Orientation of iodosilane in 50 kV/cm and 20 GW/cm²

Treat iodosilane (SMILES [SiH3]I) as a rigid symmetric top with B = 3.127 GHz. A static field of 50 kV/cm acts on its dipole of 1.28 D, and a nonresonant laser of 20 GW/cm², polarized along that field, acts on its polarizability anisotropy of 3.8 Å³ (B3LYP/def2-SVPD). The coupling is 0.5034 GHz per D·kV/cm and 0.3163 GHz per Å³·GW/cm². In units of B, rounded, with constants dropped and nuclear spin ignored,

H = J² − 10.3 cos θ − 7.69 cos²θ,

where θ is the angle between axis and field. The angular momentum J has projection M = 1 on the field and K = 3 on the axis. Bound the lowest energy E in this sector, and its ⟨cos θ⟩. All claims are about this model, not about experiment.

Bounds, including derived ones and the tabulated min U and max U, are rounded outwards (lower ones down, upper ones up). Slacks come from the printed numbers.

Put c = cos θ and write the state's θ dependence as (1 − c)(1 + c)²f(c). Then H takes f to −(1 − c²)f″ + (−2 + 8c)f′ + (12 − 10.3c − 7.69c²)f. Dropping the derivatives gives E ≥ −5.99, from c = 1. The field-free state f = 1 has ⟨c⟩ = 0.25 and ⟨c²⟩ = 1/6, so E ≤ 8.144.

For f = exp(∫W dc) the local energy is

U = 12 − 10.3c − 7.69c² + (−2 + 8c)W − (1 − c²)(W′ + W²),

and Barta's inequalities put E between its least and greatest values on [−1, 1]. The least is concave in W, so finding a good polynomial W is a convex problem.

W = 1.3 gives U = 7.71 + 0.1c − 6c², with minima 1.61 at c = −1 and 1.81 at c = 1.

W = 1.47 + 0.58c gives U = 6.3191 − 1.4052c − 0.6455c² + 1.7052c³ + 0.3364c⁴, with minima 5.710 at c = −1 and 5.655 at c = 0.61.

W = 1.56784 + 0.5418c − 0.145c² gives U ≈ 5.8644 − 0.24979c + 0.09545c² + 0.40603c³ − 0.18215c⁴ − 0.15712c⁵ + 0.02103c⁶, with minima 5.7996 at c = −1, 5.7980 at c = 0.47 and 5.7978 at c = 1.

In the table, Ritz's upper bound uses a polynomial f of one degree more than W. Degree 25 gives E ≤ 5.81089745, which is 2.33 below the field-free state's energy. Slack is the distance from min U up to that bound, relative to 2.33. The moments are those of the dual optimum, an uncertified distribution on the lowest points of U.

degree of W | min U | slack | max U | Ritz | ⟨c⟩ | ⟨c²⟩ | time
0 | 1.6 | 181% | 7.8 | 6.29 | 0.250 | 1.000 | 30 ms
1 | 5.65 | 6.9% | 6.68 | 5.869 | 0.533 | 0.379 | 50 ms
2 | 5.797 | 0.60% | 5.96 | 5.8154 | 0.540 | 0.354 | 80 ms
3 | 5.810820 | 0.0033% | 5.95 | 5.81114 | 0.539 | 0.352 | 100 ms
5 | 5.810885 | 0.00053% | 5.909 | 5.81089770 | 0.539 | 0.352 | 200 ms
7 | 5.81089709 | 1.5×10⁻⁵% | 5.81180 | 5.81089745 | 0.539 | 0.352 | 300 ms

The state of degree 25 has ⟨c⟩ = 0.539 and ⟨c²⟩ = 0.352. Altogether 5.81089709 ≤ E ≤ 5.81089745, or about 18.17 GHz for iodosilane. Barta's lower bound is closer than Ritz's upper one at degree 3. The constant W = 10.3/8 would make U flat, and the bound exact, if the cos²θ coupling were W² ≈ 1.66 in place of 7.69.

E is concave in the coupling x = 10.3 of cos θ, with slope −⟨cos θ⟩. Lower bounds on either side (each from its own W), with the Ritz bound at x (rounded up), therefore enclose the slope. W of degree 0 gives E ≥ 9 at x = −19.7 and E ≥ −14 at 40.3, so (9 − 6)/30 ≤ ⟨cos θ⟩ ≤ (6 + 14)/30, or 0.10 ≤ ⟨cos θ⟩ ≤ 0.67. W of degree 1 gives E ≥ 7.2 at x = 7.3 and E ≥ 4.01 at 13.3, so (7.2 − 5.82)/3 ≤ ⟨cos θ⟩ ≤ (5.82 − 4.01)/3, or 0.46 ≤ ⟨cos θ⟩ ≤ 0.61. W of degree 7 gives E ≥ 5.8162828 at x = 10.29 and E ≥ 5.8055102 at 10.31, so (5.8162828 − 5.8108975)/0.01 ≤ ⟨cos θ⟩ ≤ (5.8108975 − 5.8055102)/0.01, or 0.53853 ≤ ⟨cos θ⟩ ≤ 0.53873. The mean dipole of iodosilane along the field is between 0.68931 and 0.68958 D.

Gaps and ratios use the printed bounds unless stated. Intermediate decimals and uncertified values are each rounded from full precision. The final lower bound is the table's at degree 7.